Where the heavier nuclei go in HeH₄⁵⁺ as a piece of the face-centred cubic lattice

Sites 1–5 are fixed at (0,1,1), (1,0,1), (2,1,1), (3,1,0) and (3,2,1), in units of 1.8/√2. Arrangement I has He on 1; II has He on 2; III has He on 3; IV has He on 4; V has He on 5. The other sites hold protons. An electron in ℝ³ has H = −½Δ − Σ Zᵢ/rᵢ in atomic units, Zᵢ being the 5 charges and rᵢ its distances to them. How do I, II, III, IV and V rank by the ground energy E, and by E + U with the nuclear repulsion U?

Bounds are rounded outwards (lower ones down, upper ones up). Differences and the percentage come from the printed bounds.

First, each one's point group, its repulsion, and the upper bound from an atomic orbital exp(−Zᵢrᵢ) on the best site:
I (C₁): U = 6/1.8 + 2/√6.48 + 1/√9.72 + 1/3.6 + 4/√16.2 is in [5.71134, 5.71135]. Site 1 feels the potential 1/1.8 + 1/2.55 + 2/4.02 ≈ 1.45, and gives E ≤ −3.44.
II (C₁): U = 7/1.8 + 1/√6.48 + 2/√9.72 + 2/3.6 + 2/√16.2 is in [5.97568, 5.97569]. Site 2 feels the potential 2/1.8 + 1/3.12 + 1/3.6 ≈ 1.71, and gives E ≤ −3.70.
III (C₁): U = 8/1.8 + 2/√6.48 + 1/√9.72 + 1/3.6 + 2/√16.2 is in [6.32555, 6.32556]. Site 3 feels the potential 3/1.8 + 1/2.55 ≈ 2.06, and gives E ≤ −4.05.
IV (C₁): U = 7/1.8 + 1/√6.48 + 2/√9.72 + 1/3.6 + 3/√16.2 is in [5.94636, 5.94637]. Site 4 feels the potential 2/1.8 + 1/3.12 + 1/4.02 ≈ 1.68, and gives E ≤ −3.67.
V (C₁): U = 7/1.8 + 1/√6.48 + 1/√9.72 + 2/3.6 + 3/√16.2 is in [5.90338, 5.90339]. Site 5 feels the potential 2/1.8 + 1/3.6 + 1/4.02 ≈ 1.64, and gives E ≤ −3.63.

By Lieb's monotonicity theorem, E can't fall if none of the 10 distances shrinks. No matching of equal nuclei does that for any two of I, II, III, IV and V.

Write E = −k²/2. Relative to −½Δ + k²/2, each k/rᵢ has the eigenvalue 1/n on the nth shell of Sturmians (hydrogen orbitals with exponent k) about its site. Raising these to 1/(N+1) past shell N can only strengthen the attraction, and dropping them only weaken it, so finite matrices enclose E (Birman–Schwinger). The table has these enclosures, and how many of the 10 pairs they order.
N | I | II | III | IV | V | by E | by E+U | time
2 | [−5.57, −2.32] | [−5.57, −2.46] | [−5.58, −2.63] | [−5.57, −2.52] | [−5.57, −2.51] | 0 | 0 | 0.2 s
4 | [−4.09, −2.95] | [−4.20, −3.24] | [−4.34, −3.63] | [−4.20, −3.23] | [−4.20, −3.18] | 0 | 0 | 0.3 s
6 | [−3.71, −3.24] | [−3.91, −3.55] | [−4.16, −3.95] | [−3.91, −3.53] | [−3.88, −3.48] | 4 | 0 | 1.1 s
9 | [−3.57, −3.41] | [−3.81, −3.69] | [−4.104, −4.033] | [−3.81, −3.68] | [−3.77, −3.63] | 7 | 0 | 11 s

N = 9 leaves open II/IV, II/V, IV/V in E, and I/II, I/III, I/IV, I/V, II/III, II/IV, II/V, III/IV, III/V, IV/V in E + U. The ground state is invariant under its point group, and the same shells give a floor ρ under the second invariant level. So an invariant Gaussian trial function with variance σ² has Temple's E ≥ ⟨H⟩ − σ²/(ρ − ⟨H⟩).
I: 565 functions (24 s) give E ≤ ⟨H⟩ ≤ −3.505346 and σ² ≤ 0.000110; with ρ = −2.92, E(I) ≥ −3.505346 − 0.000110/0.585346 ≥ −3.50554.
II: 565 functions (26 s) give E ≤ ⟨H⟩ ≤ −3.762413 and σ² ≤ 0.000122; with ρ = −2.92, E(II) ≥ −3.762413 − 0.000122/0.842413 ≥ −3.76256.
III: 565 functions (24 s) give E ≤ ⟨H⟩ ≤ −4.075349 and σ² ≤ 0.000151; with ρ = −2.78, E(III) ≥ −4.075349 − 0.000151/1.295349 ≥ −4.07547.
IV: 565 functions (24 s) give E ≤ ⟨H⟩ ≤ −3.755953 and σ² ≤ 0.000120; with ρ = −2.88, E(IV) ≥ −3.755953 − 0.000120/0.875953 ≥ −3.75609.
V: 565 functions (24 s) give E ≤ ⟨H⟩ ≤ −3.717645 and σ² ≤ 0.000120; with ρ = −2.89, E(V) ≥ −3.717645 − 0.000120/0.827645 ≥ −3.71779.

With the best bounds above, the differences in E are II − III in [0.31278, 0.31306], IV − II in [0.00632, 0.00661], V − IV in [0.03816, 0.03845] and I − V in [0.21210, 0.21245]. So III < II < IV < V < I. The widest enclosure is 0.034% of the least difference between III and I, 0.569809. The differences in E + U are IV − V in [0.00452, 0.00483], I − IV in [0.01538, 0.01574], II − I in [0.00711, 0.00748] and III − II in [0.03680, 0.03710]. So V < IV < I < II < III. IV beats I and V beats I in spite of more repulsion.